Lehmann's bounds on four ¹Σ⁺ levels of OLi⁹⁺ at R = 1.25 bohr

Two electrons move in the continuum around fixed nuclei: O and Li are a distance R apart, where R = 1.25. In atomic units Ĥ = h₁ + h₂ + 1/r₁₂, with h = −∇²/2 − 8/r_O − 3/r_Li. Energies omit the nuclear repulsion, 24/1.25 = 19.2. The point group is C∞v, of whose rotations about the z axis only multiples of 45° are used to sort the states. In the sector ¹Σ⁺ (totally symmetric), the levels are E₀ ≤ E₁ ≤ …, with each multiplet counted once. Enclose the lowest few together.

Energy bounds are rounded outwards (lower ones and ρ down, upper ones up), and certified gaps are rounded up. Heights above E₀ and their percentages come from the printed bounds.

The states of h below −3.92 are counted by the eigenvalues above 1 of its Birman–Schwinger kernel. Expanding that in 1300 Sturmians, with a bound on the rest, shows that eigenvalue number 19 is at most 0.968, so there are only 18: 8×σ + 4×π + δ. Gaussian orbitals |i⟩ approximate those, and 3×π + 6×σ + δ more allow for correlation. Bounds on their residuals prove h ≥ Σ eᵢ|i⟩⟨i| − 3.92(1 − P), where P projects on all 32. These are the main ones used below, with their radius about the centre of charge, their mean inverse distance from each kind of centre (which shows where they sit) and their e:

orbital | √⟨r²⟩ | ⟨1/r_O⟩ | ⟨1/r_Li⟩ | e
1σ | 0.402 | 8.00 | 0.80 | −34.409
2σ | 0.746 | 1.47 | 2.04 | −11.992
3σ | 0.943 | 2.05 | 0.62 | −9.831
4σ | 0.91 | 1.48 | 2.37 | −9.338
5σ | 1.4 | 0.89 | 0.85 | −5.691
6σ | 1.8 | 0.96 | 0.44 | −4.833
7σ | 1.4 | 0.94 | 1.09 | −4.501

Without repulsion a configuration has its bare energy, the sum of its e. A state with an electron outside P is only known to lie above −34.409 − 3.92 = −38.329, a ceiling on every bound from these orbitals. Bazley's projection restores part of the repulsion: by Cauchy–Schwarz, 1/r₁₂ is at least the operator that is (Q r₁₂ Q)⁻¹ on a set Q of configurations and 0 elsewhere, so that replacement lowers every level.

Alone in Q, a configuration is lifted by 1/⟨r₁₂⟩, which is less than its true ⟨1/r₁₂⟩, while the others stay at their bare energies. The lowest few are:

sector | configuration | bare | ⟨r₁₂⟩ | bare + 1/⟨r₁₂⟩ | ⟨1/r₁₂⟩
¹Σ⁺ | (1σ)² | −34.409 − 34.409 = −68.818 | 0.2734 | −65.16 | 5.00
¹Σ⁺ | 1σ 2σ | −34.409 − 11.992 = −46.401 | 0.9163 | −45.31 | 1.47
¹Σ⁺ | 1σ 3σ | −34.409 − 9.831 = −44.240 | 0.6998 | −42.81 | 1.99
¹Σ⁺ | 1σ 4σ | −34.409 − 9.338 = −43.747 | 1.033 | −42.78 | 1.47
¹Σ⁺ | 1σ 5σ | −34.409 − 5.691 = −40.100 | 1.448 | −39.41 | 0.875
¹Σ⁺ | 1σ 6σ | −34.409 − 4.833 = −39.242 | 1.510 | −38.58 | 0.938
¹Σ⁺ | 1σ 7σ | −34.409 − 4.501 = −38.910 | 1.423 | −38.21 | 0.946

That projection supplies a ρ ≤ Eₙ. Take the lowest n Ritz functions ψ of K correlated Gaussians, with upper bounds λ and residuals r = (Ĥ − λ)ψ. If their matrix of (Ĥ − x)(Ĥ − ρ) has k negative eigenvalues, then at least k levels lie between x and ρ, so Eₙ₋ₖ > x. That is Lehmann's bound. Even with half its kinetic energy, h is certified to stay above −72. So with T the electrons' kinetic energy and any s > 0, Ĥ + c ≥ (T + s)/2 for c = 144 + s/2. Dividing the product by Ĥ + c gives a weighted bound, in which (ρ + c)μ takes the place of ‖r‖² when x is near λ, for a certified μ ≥ 2⟨r|(T + s)⁻¹|r⟩. For comparison, "one by one" estimates the gap from applying that to single functions from the top down, each taking as its ρ the better of the result for the level above and Bazley's bound on it.

¹Σ⁺ has 14·15/2 (σ⊗σ) + 7·8/2 (π⊗π) + 2·3/2 (δ⊗δ) = 136 configurations. With Q made from the lowest orbitals:

orbitals | size of Q | E₀ ≥ | E₁ ≥ | E₂ ≥ | E₃ ≥ | E₄ ≥
1 | 1 | −65.161 | −46.401 | −44.240 | −43.747 | −40.100
2 | 3 | −65.139 | −45.300 | −44.240 | −43.747 | −40.100
4 | 4 | −65.131 | −45.298 | −44.240 | −43.747 | −40.100
5 | 7 | −65.065 | −45.295 | −43.747 | −42.764 | −40.100
8 | 13 | −65.032 | −45.213 | −42.788 | −42.547 | −40.100
13 | 22 | −65.021 | −45.196 | −42.782 | −42.546 | −39.389
18 | 47 | −64.996 | −45.190 | −42.726 | −42.475 | −39.376
26 | 79 | −64.896 | −45.160 | −42.637 | −42.399 | −39.317
32 | 136 | −64.336 | −45.120 | −42.477 | −42.256 | −39.298

Take n = 4, ρ = −39.3, s = 50 and c = 169. In brackets is each Ritz value's gap to its weighted lower bound, with both rounded outwards:

K | λ₀ | λ₁ | λ₂ | λ₃ | seconds
8 | −62.756 (65.062) | −43.672 (71.114) | −41.017 (45.884) | −40.404 (33.779) | 0.3
16 | −63.742 (8.035) | −44.718 (22.424) | −42.085 (21.251) | −41.691 (16.542) | 0.5
32 | −63.926 (0.505) | −45.037 (2.373) | −42.364 (4.680) | −42.117 (3.318) | 1
64 | −63.958 (0.044) | −45.078 (0.290) | −42.402 (0.530) | −42.180 (0.538) | 2.3
128 | −63.9616 (0.0022) | −45.084 (0.024) | −42.406 (0.030) | −42.188 (0.064) | 5.5
256 | −63.96175 (0.00042) | −45.0848 (0.0039) | −42.4071 (0.0048) | −42.188 (0.012) | 19

At K = 256, the certified gaps compare with the estimates from the matrix's diagonal alone:

level | ‖r‖²/(ρ − λ) | unweighted gap | μ(ρ + c)/(ρ − λ) | weighted gap | one by one
E₀ | 28.2/24.66175 ≈ 1.1 | 1.2 | 7.74×10⁻⁵·129.7/24.66175 ≈ 0.00041 | 0.00042 | 0.00051
E₁ | 25.8/5.7848 ≈ 4.5 | 7.2 | 0.000169·129.7/5.7848 ≈ 0.0038 | 0.0039 | 0.0082
E₂ | 27.4/3.1071 ≈ 8.8 | 8.9 | 0.000113·129.7/3.1071 ≈ 0.0047 | 0.0048 | 0.069
E₃ | 28.9/2.888 ≈ 10 | 7.4 | 0.000244·129.7/2.888 ≈ 0.011 | 0.012 | 0.011

level | leading configurations (uncertified) | best enclosure | height above E₀
E₀ | (1σ)² over 99% | [−63.96217, −63.96175] | —
E₁ | 1σ 2σ 95% | [−45.0887, −45.0848] | [18.87305, 18.87737] (±0.011%)
E₂ | 1σ 3σ 78%, 1σ 4σ 19% | [−42.4119, −42.4071] | [21.54985, 21.55507] (±0.012%)
E₃ | 1σ 4σ 75%, 1σ 3σ 19% | [−42.200, −42.188] | [21.76175, 21.77417] (±0.029%)